One electron on the bare nuclei of C₃H₅NO₃ (SMILES O=[N+]([O-])/C=C\CO)

The 12 nuclei of C₃H₅NO₃ are fixed by this idealized Z-matrix, in bohr and degrees:
O1
N2 O1 2.35
O3 N2 2.35 O1 125
C4 N2 2.75 O1 119 O3 180
C5 C4 2.55 N2 123 O1 15
C6 C5 2.8 C4 129 N2 5
O7 C6 2.7 C5 107 C4 150
H8 C4 2.05 N2 111 O1 −160
H9 C5 2.05 C4 116 N2 180
H10 C6 2.05 C5 111 C4 −90
H11 C6 2.05 C5 113 C4 35
H12 O7 1.85 C6 106 C5 180
One nonrelativistic electron in ℝ³ has H = −½Δ − Σ Zᵢ/rᵢ in atomic units. We enclose the deepest levels of this ion, C₃H₅NO₃⁵³⁺.

Bounds are rounded outwards (lower ones down, upper ones up). Percentages come from the printed numbers.

Near a nucleus Z, the other 11 attract by Φ + U₁ + U₂ + …, where the multipole Uₗ has the angular mean square (Mₗrˡ)²/(2l+1), so M₁ is the field. Its 1s level should be near e = −Z²/2 − Φ. Distances are shown rounded, but all sums use them unrounded.
O1: Φ = 7/2.35 + 8/4.17 + 6/4.40 + 6/5.31 + 6/5.29 + 8/7.89 + 1/6.05 + 1/7.33 + 1/5.54 + 1/4.56 + 1/8.55 ≈ 10.359, so e ≈ −42.359. The fields, 1.3 from N2, 0.46 from O3, 0.31 from C4, 0.21 from C6 and 7 more, combine to M₁ = 2.14; M₂ = 0.626 and M₃ = 0.244.
N2: Φ = 2×8/2.35 + 6/2.75 + 6/4.66 + 6/5.81 + 8/8.23 + 1/3.98 + 1/6.46 + 1/6.52 + 1/5.47 + 1/9.32 ≈ 13.132, so e ≈ −37.632. The fields, 1.4 from O1, 1.4 from O3, 0.79 from C4, 0.28 from C5 and 7 more, combine to M₁ = 0.368; M₂ = 0.886 and M₃ = 0.497.
O3: Φ = 8/4.17 + 7/2.35 + 6/4.33 + 6/6.67 + 6/8.09 + 8/10.4 + 1/4.57 + 1/8.22 + 1/8.87 + 1/7.61 + 1/11.5 ≈ 9.366, so e ≈ −41.366. The fields, 1.3 from N2, 0.46 from O1, 0.32 from C4, 0.13 from C5 and 7 more, combine to M₁ = 2.29; M₂ = 0.689 and M₃ = 0.247.
C4: Φ = 8/4.40 + 7/2.75 + 8/4.33 + 6/2.55 + 6/4.83 + 8/6.81 + 1/2.05 + 1/3.91 + 1/5.83 + 1/5.33 + 1/8.29 ≈ 12.204, so e ≈ −30.204. The fields, 0.93 from N2, 0.92 from C5, 0.43 from O3, 0.41 from O1 and 7 more, combine to M₁ = 1.41; M₂ = 0.620 and M₃ = 0.265.
C5: Φ = 8/5.31 + 7/4.66 + 8/6.67 + 6/2.55 + 6/2.8 + 8/4.42 + 1/4.10 + 1/2.05 + 1/4.02 + 1/4.07 + 1/6.01 ≈ 11.907, so e ≈ −29.907. The fields, 0.92 from C4, 0.77 from C6, 0.41 from O7, 0.32 from N2 and 7 more, combine to M₁ = 1.18; M₂ = 0.593 and M₃ = 0.233.
C6: Φ = 8/5.29 + 7/5.81 + 8/8.09 + 6/4.83 + 6/2.8 + 8/2.7 + 1/6.72 + 1/4.11 + 2×1/2.05 + 1/3.67 ≈ 11.694, so e ≈ −29.694. The fields, 1.1 from O7, 0.77 from C5, 0.29 from O1, 0.26 from C4 and 7 more, combine to M₁ = 0.911; M₂ = 0.384 and M₃ = 0.273.
O7: Φ = 8/7.89 + 7/8.23 + 8/10.4 + 6/6.81 + 6/4.42 + 6/2.7 + 1/8.43 + 1/4.61 + 1/3.91 + 1/3.79 + 1/1.85 ≈ 8.491, so e ≈ −40.491. The fields, 0.82 from C6, 0.31 from C5, 0.29 from H12, 0.13 from C4 and 7 more, combine to M₁ = 1.53; M₂ = 0.399 and M₃ = 0.169.

Cutting space into disjoint balls and their exterior, with Neumann conditions, lowers every level. For a nucleus alone in a ball of radius d, the slopes of hydrogen's regular s and p solutions at Zd give floors, in units of Z²: O (d = 0.7) has its first two levels above −0.503×64 and −0.181×64; N (d = 0.8) has its first two levels above −0.503×49 and −0.181×49; C (d = 0.9) has its first two levels above −0.504×36 and −0.183×36; H (d = 0.5) has no level under −3.056. In N2's ball the others attract by at most Σ Z/(distance − 0.8) ≈ 2×8/1.55 + 6/1.95 + 6/3.86 + 6/5.01 + 8/7.43 + 1/3.18 + 1/5.66 + 1/5.72 + 1/4.67 + 1/8.52, which rounds up to 18.3. The exterior's potential is harmonic, so it is lowest on some ball's surface. For each ball, here are that attraction, the floors under its first two levels, and the floor under the potential on its surface.
ball | others | first | second | surface
O1 | 12.9 | −45.1 | −24.5 | −24.4
N2 | 18.3 | −43.0 | −27.2 | −27.1
O3 | 11.6 | −43.8 | −23.2 | −23.1
C4 | 16.7 | −34.9 | −23.3 | −23.4
C5 | 16.2 | −34.4 | −22.8 | −22.9
C6 | 16.1 | −34.3 | −22.7 | −22.8
O7 | 10.4 | −42.6 | −22.0 | −21.9
H11 (the worst H) | 14.7 | −17.8 | – | −16.7
So at most 7 levels lie under ρ = −27.2, set by N2's second level, and the ground energy is at least −45.1, against −1458 for the united atom.

With that count, Temple's lower bound lies about σ²/(−27.2 − e) under the energy of a trial function with variance σ². A plain 1s has σ² ≈ M₁²/Z² + 9M₂²/2Z⁴ + 45M₃²/Z⁶. The factor 1 + Σ Uₗ(1/(lZ²) + r/((l+1)Z)), over l ≤ L, cancels those multipoles and gains about 9M₁²/4Z⁴ + 15M₂²/2Z⁶ + 525M₃²/8Z⁸.
O1: σ² ≈ 2.14²/64 + 0.626²/910 + 0.244²/5825 ≈ 0.072, and with every remainder bounded it is at most 0.072, costing 0.072/15.2 = 0.0047. Polarizing gains 0.0025 + 1.1×10⁻⁵ + 2.3×10⁻⁷, and leaves σ² ≤ 0.00066, 6.6×10⁻⁵, 5.1×10⁻⁵ for L = 1, 2, 3.
N2: σ² ≈ 0.368²/49 + 0.886²/534 + 0.497²/2614 ≈ 0.0043, and with every remainder bounded it is at most 0.0044, costing 0.0044/10.4 = 0.00042. Polarizing gains 0.00013 + 5.0×10⁻⁵ + 2.8×10⁻⁶, and leaves σ² ≤ 0.0017, 0.00012, 6.5×10⁻⁶ for L = 1, 2, 3.
O3: σ² ≈ 2.29²/64 + 0.689²/910 + 0.247²/5825 ≈ 0.082, and with every remainder bounded it is at most 0.083, costing 0.083/14.2 = 0.0058. Polarizing gains 0.0029 + 1.4×10⁻⁵ + 2.4×10⁻⁷, and leaves σ² ≤ 0.00084, 8.4×10⁻⁵, 6.8×10⁻⁵ for L = 1, 2, 3.
C4: σ² ≈ 1.41²/36 + 0.620²/288 + 0.265²/1037 ≈ 0.057, and with every remainder bounded it is at most 0.057, costing 0.057/3.00 = 0.019. Polarizing gains 0.0035 + 6.2×10⁻⁵ + 2.7×10⁻⁶, and leaves σ² ≤ 0.0017, 0.00021, 0.00012 for L = 1, 2, 3.
C5: σ² ≈ 1.18²/36 + 0.593²/288 + 0.233²/1037 ≈ 0.040, and with every remainder bounded it is at most 0.041, costing 0.041/2.71 = 0.015. Polarizing gains 0.0024 + 5.7×10⁻⁵ + 2.1×10⁻⁶, and leaves σ² ≤ 0.0015, 0.00014, 6.3×10⁻⁵ for L = 1, 2, 3.
C6: σ² ≈ 0.911²/36 + 0.384²/288 + 0.273²/1037 ≈ 0.024, and with every remainder bounded it is at most 0.024, costing 0.024/2.49 = 0.0096. Polarizing gains 0.0014 + 2.4×10⁻⁵ + 2.9×10⁻⁶, and leaves σ² ≤ 0.00066, 0.00013, 3.3×10⁻⁵ for L = 1, 2, 3.
O7: σ² ≈ 1.53²/64 + 0.399²/910 + 0.169²/5825 ≈ 0.037, and with every remainder bounded it is at most 0.037, costing 0.037/13.3 = 0.0028. Polarizing gains 0.0013 + 4.6×10⁻⁶ + 1.1×10⁻⁷, and leaves σ² ≤ 0.00025, 2.1×10⁻⁵, 1.4×10⁻⁵ for L = 1, 2, 3.

Lehmann's method treats the 7 functions together: if (H−λ)(H−ρ) is negative on the span of m of them, m levels lie between λ and ρ. Terms between sites are bounded by Cauchy–Schwarz. This and Ritz's upper bounds take 1.0 s of interval arithmetic. The table has each level's enclosure without polarization, its widths before rounding as L grows, and the best enclosure.
level | near | L=0 | widths at L=1, 2, 3 | best | width/Φ
1 | O1 | [−42.3641, −42.3593] | 4×10⁻⁵, 4×10⁻⁶, 3×10⁻⁶ | [−42.361849, −42.361845] | 4×10⁻⁵%
2 | O3 | [−41.3723, −41.3663] | 6×10⁻⁵, 5×10⁻⁶, 4×10⁻⁶ | [−41.369311, −41.369306] | 5×10⁻⁵%
3 | O7 | [−40.4935, −40.4906] | 2×10⁻⁵, 1×10⁻⁶, 9×10⁻⁷ | [−40.4919954, −40.4919943] | 1×10⁻⁵%
4 | N2 | [−37.63215, −37.63172] | 0.0002, 1×10⁻⁵, 7×10⁻⁷ | [−37.6319047, −37.6319039] | 6×10⁻⁶%
5 | C4 | [−30.223, −30.203] | 0.0005, 7×10⁻⁵, 4×10⁻⁵ | [−30.20729, −30.20724] | 0.0004%
6 | C5 | [−29.923, −29.907] | 0.0005, 5×10⁻⁵, 3×10⁻⁵ | [−29.90999, −29.90995] | 0.0003%
7 | C6 | [−29.7038, −29.6941] | 0.0003, 5×10⁻⁵, 1×10⁻⁵ | [−29.69563, −29.69560] | 0.0003%

The O levels spread over at least 1.86, from O1 up to O7. The C levels spread over at least 0.511, from C4 up to C6. To more digits C4's e is in [−30.2037340, −30.2037339], so level 5 lies between 0.00350 and 0.00356 below it. The balls' −45.1 was 6.5% too low.